How low can the energy of SnCl₄ go?

118 nonrelativistic electrons move in the continuum among 5 fixed point nuclei: one of charge 50 and four of charge 17. All Coulomb terms are included. E is the infimum of the ground-state energy, in hartrees, over all positions of the nuclei at which balls around them don't overlap, of radius 1.4 bohr for Sn and 1.4 bohr for Cl. Bound it by hand.

Final and intermediate bounds are rounded outwards (lower ones down, upper ones up) unless marked ≈, with the constant K rounded down. Gaps come from the printed bounds.

1. The united atom. Drop every repulsion, and give a nucleus of charge Z the share Z/118 of the kinetic energy. The Hamiltonian becomes an average of bare atoms of charge 118, whose shells fill as 2, 8, 18, 32, 50, 8:
E ≥ −6962·(2 + 8/4 + 18/9 + 32/16 + 50/25 + 8/36) = −640504/9 ≥ −71170.

2. The nearest nucleus. The potential is linear in each nuclear charge, so at worst each is 0 or 50. By Baxter's inequality the whole potential energy is at least −Σ 101/dᵢ, where dᵢ is electron i's distance from the nearest nucleus. The kinetic energy at density ρ is at least K∫ρ^(5/3) (Lieb–Thirring), with K = 2.23 (Frank, Hundertmark, Jex and Nam), and Kρ^(5/3) − Wρ ≥ −cW₊^(5/2) with c = 0.4(0.6/K)^(3/2). Here c ≤ 0.0559. For W = 101/d − 101/0.17, ∫W₊^(5/2) ≤ 5·(5π²/4)·101^(5/2)·√0.17 ≤ 2608000, so
E ≥ −0.0559·2608000 − 118·101/0.17 ≥ −215900.

3. Neutral balls. By Lieb and Oxford, Σ 1/rᵢⱼ averages at least the Hartree energy D less 1.68∫ρ^(4/3). Since 1.68ρ^(4/3) ≤ 0.12ρ^(5/3) + 0.84²ρ/0.12, that costs 0.84²·118/0.12 ≤ 693.9 and leaves K = 2.11, with c ≤ 0.0607. Replace D by its tangent at a set of spherical clouds, each of which screens one nucleus to W = Z(1 − r/R)²/r within a radius R that fits in its ball. By Newton's theorem the clouds' mutual energy cancels the nuclear repulsion. Each cloud's own energy is 2Z²/(3R), and ∫W^(5/2) = (2048π/693)Z^(5/2)√R.
Sn, with R = 0.48: 2·50²/(3·0.48) + 0.0607·(2048π/693)·50^(5/2)·√0.48 ≤ 10380
Cl, with R = 0.69: 2·17²/(3·0.69) + 0.0607·(2048π/693)·17^(5/2)·√0.69 ≤ 837.1
So E ≥ −10380 − 4·837.1 − 693.9 ≥ −14430.

4. Separate atoms as the trial state. For this bound, take the fillings 1s² 2p⁶ 2s² 3d¹⁰ 3s² 3p⁶ 4f¹⁴ 4s² 4p⁶ and 1s² 2p⁶ 2s² 3d⁷, which needn't be the atom's own. Average over determinants and drop exchange. By Newton's theorem each pair repels by at most ⟨1/r⟩ of its later member, so each subshell sees a point charge Z* and can be hydrogenic. Within a nodeless one there is a further factor 1 − C(4n, 2n)/16ⁿ, at most 5/8 for 1s, 0.73 for 2p, 0.78 for 3d and 0.81 for 4f. Some combination of hydrogenic 2p, 3p and 4p is orthogonal to the 2p and 3p already chosen, and serves as 4p with energy at most −Z*²/32; likewise for 2s, 3s, 3p and 4s.
Sn 1s²: Z* = 50 − 5/16 = 49.6875, energy −2·49.6875²/2 ≤ −2468
Sn 2p⁶: Z* = 50 − 2 − 2.5·0.73 = 46.175, energy −6·46.175²/8 ≤ −1599
Sn 2s²: Z* = 50 − 8 − 0.5 = 41.5, energy −2·41.5²/8 ≤ −430
Sn 3d¹⁰: Z* = 50 − 10 − 4.5·0.78 = 36.49, energy −10·36.49²/18 ≤ −739
Sn 3s²: Z* = 50 − 20 − 0.5 = 29.5, energy −2·29.5²/18 ≤ −96
Sn 3p⁶: Z* = 50 − 22 − 2.5 = 25.5, energy −6·25.5²/18 ≤ −216
Sn 4f¹⁴: Z* = 50 − 28 − 6.5·0.81 = 16.735, energy −14·16.735²/32 ≤ −122
Sn 4s²: Z* = 50 − 42 − 0.5 = 7.5, energy −2·7.5²/32 ≤ −3.5
Sn 4p⁶: Z* = 50 − 44 − 2.5 = 3.5, energy −6·3.5²/32 ≤ −2.2
Cl 1s²: Z* = 17 − 5/16 = 16.6875, energy −2·16.6875²/2 ≤ −278.4
Cl 2p⁶: Z* = 17 − 2 − 2.5·0.73 = 13.175, energy −6·13.175²/8 ≤ −130.1
Cl 2s²: Z* = 17 − 8 − 0.5 = 8.5, energy −2·8.5²/8 ≤ −18.0
Cl 3d⁷: Z* = 17 − 10 − 3·0.78 = 4.66, energy −7·4.66²/18 ≤ −8.4
Adding the atoms, E ≤ −5675.7 − 4·434.9 ≤ −7410.

Result: −14430 ≤ E ≤ −7410. Relative to the trial state's total binding, 7410, the gaps are 860% (united atom), 2814% (Baxter and Lieb–Thirring) and 94.7% (neutral balls). Step 1 isn't extensive: for 3 copies of SnCl₄ the united atom gives −62658·(2 + 8/4 + 18/9 + 32/16 + 50/25 + 72/36 + 98/49 + 74/64) ≈ −949700, below step 2's −647700.